Smearing bounds for a quantum plasma of two species

Point charges Z fill space on a rigid background of charge density −3/(4πr_s³), with Coulomb forces, in Hartree units. We bound the ground-state energy per particle, ε, at r_s = 0.1, 0.3, 1.5 and 8.

Species | Fixed share | Z | Mass | Statistics
A | 0.1 | 1 | 1 | Fermi, four flavours
B | 0.9 | 3 | 4 | Fermi, one flavour

Bounds are rounded outwards (lower ones down, upper ones up), and each species' trial energy is rounded up. Gaps come from the printed numbers.

Following Lieb and Narnhofer, smear each charge over a radius R, with a share Q(y) of it within yR. By Newton's theorem that lowers the repulsion, and with the self-energies Z²α/R added the electrostatic energy is positive. Here α = (1 + ∫₀¹Q²/y² dy)/2. The background costs ZβR²/(2r_s³) more, with β = ∫₀¹y² dQ. The best R = r_s∛(Zα/β) bounds the potential energy by −cZ^(5/3)/r_s, where c = (3/2)∛(α²β).

(a) The density ∝ (1 + 3y) has Q = (4/13)y³ + (9/13)y⁴, so Q²/y² = (16/169)y⁴ + (72/169)y⁵ + (81/169)y⁶. Then 2α = 1 + 16/845 + 12/169 + 81/1183 = 6852/5915, and β = 12/65 + 6/13 = 42/65. So ∛(α/β) = 0.9642 and c ≤ 0.9011.

(b) The density ∝ (1 + y³)/y² has Q = (4/5)y + (1/5)y⁴, so Q²/y² = 16/25 + (8/25)y³ + (1/25)y⁶. Then 2α = 1 + 16/25 + 2/25 + 1/175 = 302/175, and β = 4/15 + 2/15 = 2/5. So ∛(α/β) = 1.292 and c ≤ 1.0017.

(c) The density ∝ (1 − y⁵)/y has Q = (7/5)y² − (2/5)y⁷, so Q²/y² = (49/25)y² − (28/25)y⁷ + (4/25)y¹². Then 2α = 1 + 49/75 − 7/50 + 4/325 = 119/78, and β = 7/10 − 14/45 = 7/18. So ∛(α/β) = 1.252 and c ≤ 0.9141.

The uniform ball has α = β = 3/5 and c = 9/10, the best of these. Here ⟨Z^(5/3)⟩ = 0.1 + 0.9 × 6.2403 = 5.7163, which one radius for all would raise to ∛(⟨Z²⟩²⟨Z⟩) = ∛(8.2² × 2.8) = 5.7314. Ideal Fermi seas bound the kinetic energy by (0.1 × 0.075489 + 0.9 × 0.20576)/r_s² = 0.19273/r_s². From above, fermions take the best of a Fermi sea, a polarized one and a polarized determinant of Gaussians on a bcc lattice. The species are either mixed but independent, or apart in neutral domains, and the table has each one's energy per particle.

r_s | 0.1 | 0.3 | 1.5 | 8
ε ≥, uniform balls of one radius | −32.31 | −15.06 | −3.354 | −0.6418
ε ≥, (a) | −32.24 | −15.03 | −3.349 | −0.6409
ε ≥, (b) | −37.99 | −16.95 | −3.732 | −0.7128
ε ≥, (c) | −32.98 | −15.28 | −3.398 | −0.6502
ε ≥, uniform balls with R ∝ ∛Z | −32.18 | −15.01 | −3.345 | −0.6401
A mixed | 6.36 (sea) | 0.44 (sea) | −0.046 (sea) | −0.0243 (crystal)
B mixed | −15.01 (sea) | −10.69 (crystal) | −2.986 (crystal) | −0.6339 (crystal)
ε ≤, mixed | −12.87 | −9.57 | −2.692 | −0.5729
A apart | 65.98 (sea) | 6.53 (sea) | 0.067 (sea) | −0.0457 (crystal)
B apart | −14.94 (sea) | −10.77 (crystal) | −3.018 (crystal) | −0.6413 (crystal)
ε ≤, apart | −6.84 | −9.04 | −2.709 | −0.5817
best gap/(0.9⟨Z^(5/3)⟩/r_s) | 38% | 32% | 19% | 9.1%